Weighted cluster bounds for the t–J model on the two-leg ladder at n = 2/3

Spin-½ electrons move on an infinite one-dimensional lattice with sites A and B in each cell, and the operators c are projected so that no site is doubly occupied. Each cell's bonds, with the far end's cell offset in brackets, are of two types:
  α (legs): A–A(1), B–B(1), with t = 1, J = 2
  β (rungs): A–B, with t = 2, J = 8
Each site has three bonds.

  H = Σ_bonds [−t T_ij + J(S_i·S_j − (1/4) n_i n_j)],

with T_ij = Σ_σ (c†_iσ c_jσ + h.c.), n_i = n_i↑ + n_i↓ and S_i the spin at i. There are n = 2/3 electrons per site, or 4/3 per cell, and e is the ground-state energy per site. How well do clusters of 2 to 10 sites bound e from below?

Bounds are rounded outwards (lower ones down, upper ones up). Unless stated otherwise, gaps and percentages come from the printed numbers.

Single bonds. Sharing each site's terms equally among its bonds writes H − μ Σ n_i, with μ = −3, as a sum of two-site operators h.
  α, 2 per cell: h = −T_12 + 2 S_1·S_2 − 0.5 n_1 n_2 + (n_1 + n_2). With N = 0 to 2 electrons the lowest levels are 0, 0 and 0.
  β, 1 per cell: h = −2 T_12 + 8 S_1·S_2 − 2 n_1 n_2 + (n_1 + n_2). The levels are 0, −1 and −6.
A cell has ⟨Σ n_i⟩ = 4/3, so e ≥ [2 × (0) − 6 − 3 × 4/3]/2 = −5.0000.

Upper bounds come from trial states. Uncorrelated sites, filled at random, have energy −2/3. A Fermi sea with one fixed spin direction on each site in a quadrupled cell (a net spin of 0.08 per site, densities that differ by up to 0.74 on equivalent sites) gives e ≤ −1.79187. Matrix-product states of bond dimension 16, 40 and 100 give e ≤ −3.06492, −3.07046 and −3.07209. Large domains of trial states with densities 1/4 and 1 give e ≤ −3.07424. A gap is the distance from a lower bound to −3.07424, relative to the energy −2/3 + 3.07424 ≈ 2.40757 gained over the uncorrelated sites.

Anderson's clusters. Averaging a ground state over the lattice's symmetries keeps its energy and gives equivalent terms equal means. All sites are equivalent. So if a cluster operator h has the same total coefficient, for each type of term, as one cell of H − μ Σ n_i, then 2e − (4/3)μ = ⟨h⟩, which is at least the lowest level λ of h over all sectors of particle number and Sᶻ. Each bound has its own best μ, and a cluster's means refer to a mixture of the lowest states of h with the right density. The table gives the lower bound on e when each total is shared equally, and when the shares are optimized. Sites are named by position, so B1 is site B of cell 1.
row | sites | shape | bonds | largest sector | equal weights | optimized | gap | seconds
(a) | A0 B0 A1 | path | 1α 1β | 6 | −4.26181 | −3.33615 | 11% | <0.1
(b) | A0 B0 A1 B1 | 4-ring | 2α 2β | 12 | −3.26541 | −3.26541 | 7.9% | <0.1
(c) | A0 A1 B1 A2 | star | 2α 1β | 12 | −4.30022 | −3.21249 | 5.7% | <0.1
(d) | A0 B0 A1 B1 A2 | 4-ring, one dangling site | 3α 2β | 30 | −3.75710 | −3.13173 | 2.4% | 0.2
(e) | A0 B0 A1 B1 A2 B2 | two 4-rings | 4α 3β | 90 | −3.16606 | −3.11376 | 1.6% | 0.1
(f) | A0 B0 A1 B1 A2 B2 A3 | two 4-rings, one dangling site | 5α 3β | 210 | −3.54450 | −3.09212 | 0.74% | 0.7
(g) | A0 B0 A1 B1 A2 B2 A3 B3 | three 4-rings | 6α 4β | 560 | −3.14631 | −3.08676 | 0.52% | 0.6
(h) | A0 B0 A1 B1 A2 B2 A3 B3 A4 | three 4-rings, one dangling site | 7α 4β | 1680 | −3.44035 | −3.08253 | 0.34% | 5
(i) | A0 B0 A1 B1 A2 B2 A3 B3 A4 B4 | four 4-rings | 8α 5β | 4200 | −3.13963 | −3.08143 | 0.30% | 4
With equal weights (c), (d), (f) and (h) each lose to some smaller cluster. Optimized, (d) with 5 sites beats every equal-weight row. At equal size, optimized (c) beats (b) despite having fewer bonds.

Number the sites as listed, from 1. Row (a) has bonds α 13, β 12. Its optimized weights, at μ = −4.19, round to
  h = −2 T_13 − 2 T_12 + 4 S_1·S_3 + 8 S_1·S_2 − n_1 n_3 − 2 n_1 n_2 + 5.3 n_1 + 3.44 n_2 − 0.36 n_3.
With 0, 1, 2, … electrons the lowest levels are about 0.00, −1.087, −1.086, −1.084. The proved minimum gives e ≥ [−1.08685 − 4.19 × 4/3]/2 ≥ −3.33676. A separate certificate, not shown, has less rounded coefficients, and its own minimum over all particle numbers gives −3.33615.

Row (d) has bonds α 13 24 35, β 12 34. Its optimized weights, at μ = −4.479, round to
  h = −0.814 T_13 − 0.481 T_24 − 0.705 T_35 − 0.01 T_12 − 1.99 T_34 + 1.315 S_1·S_3 + 1.225 S_2·S_4 + 1.46 S_3·S_5 + 1.104 S_1·S_2 + 6.896 S_3·S_4 − 0.496 n_1 n_3 − 0.409 n_2 n_4 − 0.095 n_3 n_5 − 0.415 n_1 n_2 − 1.585 n_3 n_4 + 0.907 n_1 + 0.742 n_2 + 4.008 n_3 + 3.385 n_4 − 0.084 n_5.
The levels are about 0.00, −0.277, −0.292, −0.292, −0.291, −0.291. The proved minimum gives e ≥ [−0.29165 − 4.479 × 4/3]/2 ≥ −3.13183. A separate certificate with less rounded coefficients gives −3.13173.

Row (e) has bonds α 13 24 35 46, β 12 34 56. Its optimized weights, at μ = −4.51, round to
  h = −2(T_13 + T_24 + T_35 + T_46)/4 − 2 T_34 + 4(S_1·S_3 + S_2·S_4 + S_3·S_5 + S_4·S_6)/4 + 0.76(S_1·S_2 + S_5·S_6)/2 + 7.24 S_3·S_4 − (n_1 n_3 + n_2 n_4 + n_3 n_5 + n_4 n_6)/4 − 0.6(n_1 n_2 + n_5 n_6)/2 − 1.4 n_3 n_4 + 1.58(n_1 + n_2 + n_5 + n_6)/4 + 7.44(n_3 + n_4)/2.
The levels are about 0.00, 0.09, −0.212, 0.02, −0.208, 0.14, −0.216. The proved minimum gives e ≥ [−0.21607 − 4.51 × 4/3]/2 ≥ −3.11471. A separate certificate with less rounded coefficients gives −3.11376.

Row (g) has bonds α 13 24 35 46 57 68, β 12 34 56 78. In its certificate, at μ = −4.56, h is the sum over rows of the coefficient times the average of the operators.
operators | equal share | mean at equal shares (uncertified) | optimized coefficient, rounded
T_ij on α bonds, total −2:
  T_13, T_24, T_57, T_68 | 2/3 | 0.36 | −1.01
  T_35, T_46 | 1/3 | 0.15 | −0.99
T_ij on β bonds, total −2:
  T_12, T_78 | 1/2 | 0.08 | 0.08
  T_34, T_56 | 1/2 | 0.10 | −2.08
S_i·S_j on α bonds, total 4:
  S_1·S_3, S_2·S_4, S_5·S_7, S_6·S_8 | 2/3 | −0.06 | 2
  S_3·S_5, S_4·S_6 | 1/3 | −0.10 | 2
n_i n_j on α bonds, total −1:
  n_1 n_3, n_2 n_4, n_5 n_7, n_6 n_8 | 2/3 | 0.36 | −0.5
  n_3 n_5, n_4 n_6 | 1/3 | 0.69 | −0.5
S_i·S_j on β bonds, total 8:
  S_1·S_2, S_7·S_8 | 1/2 | −0.33 | 0.05
  S_3·S_4, S_5·S_6 | 1/2 | −0.55 | 7.95
n_i n_j on β bonds, total −2:
  n_1 n_2, n_7 n_8 | 1/2 | 0.45 | 0
  n_3 n_4, n_5 n_6 | 1/2 | 0.77 | −2
n_i, total 9.12:
  n_1, n_2, n_7, n_8 | 1/2 | 0.50 | 0.31
  n_3, n_4, n_5, n_6 | 1/2 | 0.83 | 8.81
The levels are about 0.00, 0.01, −0.094, −0.086, −0.094, −0.080, −0.076, −0.080, −0.093. The proved minimum gives e ≥ [−0.09437 − 4.56 × 4/3]/2 ≥ −3.08719. A separate certificate with less rounded coefficients gives −3.08676. Equal weights let ⟨n_3⟩ exceed ⟨n_1⟩ by 0.33, and the optimum brings both to about 0.67.

Reweighting (g) gains 0.05955, or 83% of its gap at equal weights. By the unrounded bounds of separate runs, reweighting only T_ij gives 32% of that gain, only n_i gives 26%, only n_i n_j gives 26% and only S_i·S_j gives 20%. Reweighting all but T_ij gives 85%, all but n_i gives 77%, all but n_i n_j gives 97% and all but S_i·S_j gives 67%.

The gap 0.01252 of (g) splits among the terms of H by the difference of their uncertified means:
term | coefficient per site | mean in the bound | in the best trial state | part of the gap
T_ij on α bonds | −1 | 0.22965 | 0.11686 | 0.1128
T_ij on β bonds | −1 | 0.09950 | 0.04873 | 0.0508
S_i·S_j on α bonds | 2 | −0.05836 | −0.06364 | −0.0106
n_i n_j on α bonds | −0.5 | 0.48902 | 0.56979 | −0.0404
S_i·S_j on β bonds | 4 | −0.44583 | −0.46411 | −0.0731
n_i n_j on β bonds | −1 | 0.61307 | 0.64004 | −0.0270

Result: −3.08143 ≤ e ≤ −3.07424, a gap of 0.30%. The lower bound comes from row (i), by a separate certificate that is not shown. The best single-domain mean-field energy found, −1.79187, is too high by 1.28237 to 1.28956.